Hydrogen near a hard hyperbolic hollow

Let r₁ and r₂ be the distances from z = −5 and z = 5 on the axis. An electron is kept to r₁ − r₂ > 5, with ψ = 0 on the boundary and H = −½∇² − 1/r₂, in atomic units. Enclose E, the lowest level with L_z = 1, in the 3D continuum.

Bounds are rounded outwards (lower ones down, upper ones up), as are the least and greatest ratios before they are added. Gaps come from the printed numbers.

Removing the wall gives E ≥ −1/8.

With ξ, η = (r₁ ± r₂)/10 and ψ = (x + iy) f(ξ)g(η), 2r₁r₂(H − ε)ψ/ψ = α(ξ) + β(η), where
  αf = (1 − ξ²)f″ − 4ξf′ − (50εξ² + 10ξ)f,
  βg = (η² − 1)g″ + 4ηg′ + (50εη² − 10η)g.
For positive f and g that vanish at the wall, min α + min β ≥ 0 proves E ≥ ε, and max α + max β ≤ 0 proves E ≤ ε, since (H − ε)ψ/ψ then has one sign (Barta). Write ε = −p²/50. Put t = (ξ − 1)/(ξ + 1) in f and η = 1 − ½t in g, with derivatives in t from now on. The form f = e^(−pξ)(ξ + 1)^σ u(t), with σ = 5/p − 2, keeps α bounded. When a quotient's numerator and denominator are expanded in t^j(1 − t)^(n − j), it is a weighted mean of the ratios of their coefficients.

At p = 1.88:
  2209αu = −(2209t − 4418t² + 2209t³)u″ − (4418 − 18115.68t − 2914t²)u′ − (584.8304 + 2418t)u,
  u = 6 + t,
  α = (−7926.9824 + 3022.8496t + 496t²)/[2209(6 + t)],
  with ratios −7926.9824/13254 ≈ −0.598, −12831.1152/28717 ≈ −0.447, −4408.1328/15463 ≈ −0.285.
  βg = −(4t − t²)g″ − (8 − 4t)g′ − (13.5344 − 8.5344t + 0.8836t²)g, and a finite β needs g″(1) = −(4/3)g′(1),
  g = (1 − t)(62 − 48t + 21t² − 6t³ + t⁴) = 62 − 110t + 69t² − 27t³ + 7t⁴ − t⁵,
  β = (40.8672 − 37.216t + 21.3432t² + 26.8416t³ − 43.2964t⁴ + 13.836t⁵ − 0.8836t⁶)/(62 − 48t + 21t² − 6t³ + t⁴),
  with ratios 40.8672/62 ≈ 0.659, 207.9872/324 ≈ 0.642, 448.2712/711 ≈ 0.630, 557.3984/838 ≈ 0.665, 406.1356/559 ≈ 0.727, 152.264/200 ≈ 0.761, 21.492/30 ≈ 0.716.
Since −0.60 + 0.63 > 0, E ≥ −0.07069.

At p = 1.85:
  5476αu = −(5476t − 10952t² + 5476t³)u″ − (10952 − 43778.4t − 7696t²)u′ − (3191.99 + 6552t)u,
  u = 7 + t,
  α = (−33295.93 − 5277.59t + 1144t²)/[5476(7 + t)],
  with ratios −33295.93/38332 ≈ −0.869, −71869.45/82140 ≈ −0.875, −37429.52/43808 ≈ −0.854.
  βg = −(4t − t²)g″ − (8 − 4t)g′ − (13.4225 − 8.4225t + 0.855625t²)g,
  g = (1 − t)(62 − 48t + 21t² − 6t³ + t⁴) = 62 − 110t + 69t² − 27t³ + 7t⁴ − t⁵,
  β = (47.805 − 49.525t + 30.79875t² + 22.4775t³ − 41.925625t⁴ + 13.55625t⁵ − 0.855625t⁶)/(62 − 48t + 21t² − 6t³ + t⁴),
  with ratios 47.805/62 ≈ 0.771, 237.305/324 ≈ 0.732, 500.24875/711 ≈ 0.704, 606.5225/838 ≈ 0.724, 432.124375/559 ≈ 0.773, 159.5375/200 ≈ 0.798, 22.33125/30 ≈ 0.744.
Since −0.85 + 0.80 < 0, E ≤ −0.06845.

Polynomials fitted to flatten α and β do better, and are checked exactly. Numerical solutions guide the fits and each ε. The ranges are taken at ε ≈ E, and gaps are relative to the free level's binding 1/8.
degree | range of α | range of β | lower | upper | relative gap | seconds
2 | 5.0e-5 | 8.4 | −0.115 | −0.031 | 0.67 | 0.1
3 | 1.0e-6 | 1.2 | −0.079 | −0.066 | 0.10 | 0.1
4 | 4.1e-8 | 0.13 | −0.0702 | −0.0690 | 0.0096 | 0.1
6 | 1.9e-10 | 4.1e-4 | −0.0695183 | −0.0695147 | 2.9e-5 | 0.1
8 | 1.8e-12 | 9.8e-7 | −0.0695164816 | −0.0695164732 | 6.7e-8 | 0.2
α and β approach the separation constants −0.7026 and 0.7026 (uncertified).

Scaling the wall and both foci together:
nucleus's z | lower | upper
3.5 | −0.04944 | −0.04943
4.5 | −0.06240 | −0.06239
5 | −0.06952 | −0.06951
7 | −0.09422 | −0.09421